Anisotropic chiral Rabi model with a Stark term and a Kerr term: which of two sectors lies lower

A doublet (σz = ±1, σ₊ = σ₋† = |↑⟩⟨↓|) couples to untruncated oscillators a and b. In units of a's quantum,
H = a†a + b†b + 0.5σz − 0.1σz a†a + 0.05a†²a² + (aσ₊ + a†σ₋) + 0.4(b†σ₊ + bσ₋).
E₁ is the lowest energy among the states that H connects to |0,0,↓⟩ (no quanta in a, none in b), and E₂ the same for |0,0,↑⟩. Enclose E₂ − E₁.

Bounds are rounded outwards (lower ones down, upper ones up), and pivots are rounded down. Gaps come from the printed numbers.

First sector. aσ₊ annihilates |0,0,↓⟩, and b†σ₊ and a†σ₋ alternately generate |0,0,↓⟩, |0,1,↑⟩, |1,1,↓⟩, |1,2,↑⟩, |2,2,↓⟩, …. In this chain d(n) = ⟨n|H|n⟩ and β(n) = ⟨n−1|H|n⟩², counting sites from 0.
|j,j,↓⟩: d(2j) = j + j − 0.5 + 0.1j + 0.05j(j−1) = 0.05j² + 2.05j − 0.5, β(2j) = j.
|j,j+1,↑⟩: d(2j+1) = j + (j+1) + 0.5 − 0.1j + 0.05j(j−1) = 0.05j² + 1.85j + 1.5, β(2j+1) = 0.16(j+1).
Thus d = −0.5, 1.5, 1.6, 3.4, 3.8, 5.4, 6.1, 7.5, … and β = 0, 0.16, 1, 0.32, 2, 0.48, 3, 0.64, ….

Second sector. bσ₋ annihilates |0,0,↑⟩, and a†σ₋ and b†σ₊ alternately generate |0,0,↑⟩, |1,0,↓⟩, |1,1,↑⟩, |2,1,↓⟩, |2,2,↑⟩, ….
|j,j,↑⟩: d(2j) = j + j + 0.5 − 0.1j + 0.05j(j−1) = 0.05j² + 1.85j + 0.5, β(2j) = 0.16j.
|j+1,j,↓⟩: d(2j+1) = (j+1) + j − 0.5 + 0.1(j+1) + 0.05j(j+1) = 0.05j² + 2.15j + 0.6, β(2j+1) = j+1.
Thus d = 0.5, 0.6, 2.4, 2.8, 4.4, 5.1, 6.5, 7.5, … and β = 0, 1, 0.16, 2, 0.32, 3, 0.48, 4, ….

In the first sector, ψ = (50, −12, 6, −1) has Σψ² = 2681 and Σdψ² = −1250 + 216 + 57.6 + 3.4 = −973, and the links subtract 2(600√0.16 + 72√1 + 6√0.32) ≥ 630.7, so ⟨H⟩ ≤ (−973 − 630.7)/2681 ≤ −0.598. For any weight q > 0, a link can lower the energy by at most qψ(n)² + (β/q)ψ(n−1)², by a completed square. So H ≥ diag R, with R(n) = d(n) − q(n) − β(n+1)/q(n+1) and q(0) = 0. In the second sector, q(2j) = 1.25j and q(2j+1) = 1.25(j+1) give
R(2j) = 0.05j² + 1.85j + 0.5 − 1.25j − 0.8 = 0.05j² + 0.6j − 0.3,
R(2j+1) = 0.05j² + 2.15j + 0.6 − 1.25(j+1) − 0.128 = 0.05j² + 0.9j − 0.778.
Beyond site 3, R(n) ≥ R(4) = 1.1 ≥ x = −0.487, so there the pivots of H − x, eliminated inwards by p(n) = d(n) − x − β(n+1)/p(n+1), are at least q(n). From q(4) = 2.5, rounding down:
p(3): 3.287 − 0.32/2.5 → 3.159
p(2): 2.887 − 2/3.159 → 2.253
p(1): 1.087 − 0.16/2.253 → 1.015
p(0): 0.987 − 1/1.015 → 0.001
All are positive, so E₂ ≥ −0.487 > −0.598 ≥ E₁.

Conversely, for E₂, ψ = (10, −10, 2, −1) has Σψ² = 205 and Σdψ² = 50 + 60 + 9.6 + 2.8 = 122.4, and the links subtract 2(100√1 + 20√0.16 + 2√2) ≥ 221.65, so ⟨H⟩ ≤ (122.4 − 221.65)/205 ≤ −0.484. For E₁, q(2j) = 1.6j and q(2j+1) = 1.6(j+1) give
R(2j) = 0.05j² + 2.05j − 0.5 − 1.6j − 0.1 = 0.05j² + 0.45j − 0.6,
R(2j+1) = 0.05j² + 1.85j + 1.5 − 1.6(j+1) − 0.625 = 0.05j² + 0.25j − 0.725.
Beyond site 3, R(n) ≥ R(5) = −0.025 ≥ x = −0.6, and from q(4) = 3.2:
p(3): 4 − 2/3.2 → 3.375
p(2): 2.2 − 0.32/3.375 → 2.105
p(1): 2.1 − 1/2.105 → 1.624
p(0): 0.1 − 0.16/1.624 → 0.001
Hence 0.111 ≤ E₂ − E₁ ≤ −0.484 + 0.6 = 0.116.

With more digits, and the two gaps' sum relative to the splitting of about 0.113:
last site kept | E₁ | E₂ | both gaps/splitting | decided | time
1 | [−0.608, −0.577] | [−0.515, −0.451] | 0.84 | yes | 7 ms
2 | [−0.5987, −0.5974] | [−0.489, −0.478] | 0.11 | yes | 5 ms
3 | [−0.59857, −0.59838] | [−0.48563, −0.48525] | 0.0050 | yes | 5 ms
4 | [−0.5985150, −0.5985114] | [−0.485477, −0.485438] | 3.8e-4 | yes | 7 ms
5 | [−0.59851454, −0.59851421] | [−0.48546273, −0.48546209] | 8.6e-6 | yes | 5 ms
So 0.11305148 ≤ E₂ − E₁ ≤ 0.11305245 from the last row, against 1 without the coupling. The last row's upper states have ⟨a†a⟩ ≈ 0.0131, ⟨b†b⟩ ≈ 0.0699 and ⟨σz⟩ ≈ −0.886, against ⟨a†a⟩ ≈ 0.505, ⟨b†b⟩ ≈ 0.0182 and ⟨σz⟩ ≈ 0.027 (uncertified).

With the couplings scaled by λ:
λ | E₂ − E₁
0.25 | [0.798, 0.799]
0.5 | [0.560, 0.561]
0.75 | [0.329, 0.330]
1 | [0.113, 0.114]
1.25 | [−0.0819, −0.0818]
1.5 | [−0.244, −0.243]
2 | [−0.435, −0.434]
Both levels are continuous in λ, so they cross between λ = 1 and 1.25.